Casimir bounds for a Heisenberg magnet on the infinite Lieb lattice

Site i has spin sᵢ and spin vector Sᵢ (ħ = 1), for which its name also stands. Letters name the sites of a cell, subscripts give the cell's coordinates, and H is the sum of h over all translations. Enclose the ground-state energy per cell, e₀, for
  (a) h = 2a₀₀·b₀₀ + 2a₀₀·c₀₀ + a₁₀·b₀₀ + a₀₁·c₀₀, with spin 2 on site a; 3/2 on sites b and c
  (b) h = a₀₀·b₀₀ + a₀₀·c₀₀ + a₁₀·b₀₀ + a₀₁·c₀₀, with all spins 1/2
  (c) h = 2a₀₀·b₀₀ + 2a₀₀·c₀₀ + 5a₁₀·b₀₀ + 5a₀₁·c₀₀, with all spins 1/2

Bounds are rounded outwards (lower ones down, upper ones up). Percentages come from the rounded numbers as printed.

(a) Giving each term its own lowest eigenvalue, e₀ ≥ −27. Larger blocks can do better, and the addition of angular momenta solves some of them. Translates of a term count as the same term.

If the spins of two groups of sites add up to p ≥ q, the scalar product of their spin vectors is at least −q(p + 1). Allowing stars (a site with some of its neighbours), write h as the sum of the left sides in
  a₀₀·(b₀₀ + c₀₀) ≥ −2·4 = −8
  a₁₁·(c₁₀ + b₀₁ + b₁₁ + c₁₁) ≥ −2·7 = −14
The shared terms add up: 1 + 1 = 2 for a₀₀·b₀₀, a₀₀·c₀₀. So e₀ ≥ −22.

For an upper bound, take the state, repeated under the translations (x, y) with y even, with
  c₀₁ + b₀₂ + c₀₂ (spin 9/2) and a₀₂ coupled to spin 5/2 up, with scalar product −11 and ⟨c₀₁ᶻ⟩ = ⟨b₀₂ᶻ⟩ = ⟨c₀₂ᶻ⟩ = 55/42, ⟨a₀₂ᶻ⟩ = −10/7
  a₀₁ᶻ = −2, b₀₁ᶻ = 3/2
In a group of sites at its largest spin p, Sᵢ acts as sᵢ/p times the group's spin, and an inner bond gives sᵢsⱼ. The moments follow from a rule: if spins p and q are coupled to total spin S with Sᶻ = S, the first has the mean z component [S(S+1) + p(p+1) − q(q+1)]/(2S + 2). A bond between separate factors of the state gives ⟨Sᵢᶻ⟩⟨Sⱼᶻ⟩. Two cells give e₀ ≤ [2·(−11/3) + 2·(−11/3) + (55/42)·(−10/7) + (55/42)·(−2) + 2·(−2)·(3/2) + 2·(−2)·(55/42) + (3/2)·(−2) − 11/3]/2 = −908/49 ≤ −18.5306.

Hence −22 ≤ e₀ ≤ −18.5306, a gap of 19% of the trial energy's depth below the spectrum's mean (at 0).

(b) Term by term, e₀ ≥ −3.

Allowing stars, write h as the sum of the left sides in
  a₁₁·(c₁₀ + b₀₁ + b₁₁ + c₁₁) ≥ −(1/2)·3 = −3/2
So e₀ ≥ −3/2 = −1.5.

For an upper bound, take the state, repeated under the translations (x, y) with x + y even, with
  c₁₀ + b₀₁ + b₁₁ + c₁₁ (spin 2) and a₁₁ coupled to spin 3/2 up, with scalar product −3/2 and ⟨c₁₀ᶻ⟩ = ⟨b₀₁ᶻ⟩ = ⟨b₁₁ᶻ⟩ = ⟨c₁₁ᶻ⟩ = 9/20, ⟨a₁₁ᶻ⟩ = −3/10
  a₁₀ᶻ = −1/2
Two cells give e₀ ≤ [−3/8 − 3/8 + (9/20)·(−1/2) + (9/20)·(−1/2) + (−1/2)·(9/20) + (−1/2)·(9/20) − 3/8 − 3/8]/2 = −6/5 = −1.2.

Hence −1.5 ≤ e₀ ≤ −1.2, a gap of 25% of the trial energy's depth below the spectrum's mean (at 0).

(c) Term by term, e₀ ≥ −21/2.

Allowing stars, write h as the sum of the left sides in
  3a₁₁·(c₁₀ + b₀₁) ≥ −3·(1/2)·2 = −3
  2a₁₁·(c₁₀ + b₀₁ + b₁₁ + c₁₁) ≥ −2·(1/2)·3 = −3
Here 3 + 2 = 5 for a₀₁·c₀₀, a₁₀·b₀₀. So e₀ ≥ −6.

For an upper bound, take the state, repeated in every cell, with
  c₁₀ + b₀₁ (spin 1) and a₁₁ coupled to spin 1/2 up, with scalar product −1 and ⟨c₁₀ᶻ⟩ = ⟨b₀₁ᶻ⟩ = 1/3, ⟨a₁₁ᶻ⟩ = −1/6
This gives ⟨h⟩ = 2·(−1/6)·(1/3) + 2·(−1/6)·(1/3) + 5·(−1/2) + 5·(−1/2) = −47/9 ≤ −5.2222.

Hence −6 ≤ e₀ ≤ −5.2222, a gap of 15% of the trial energy's depth below the spectrum's mean (at 0).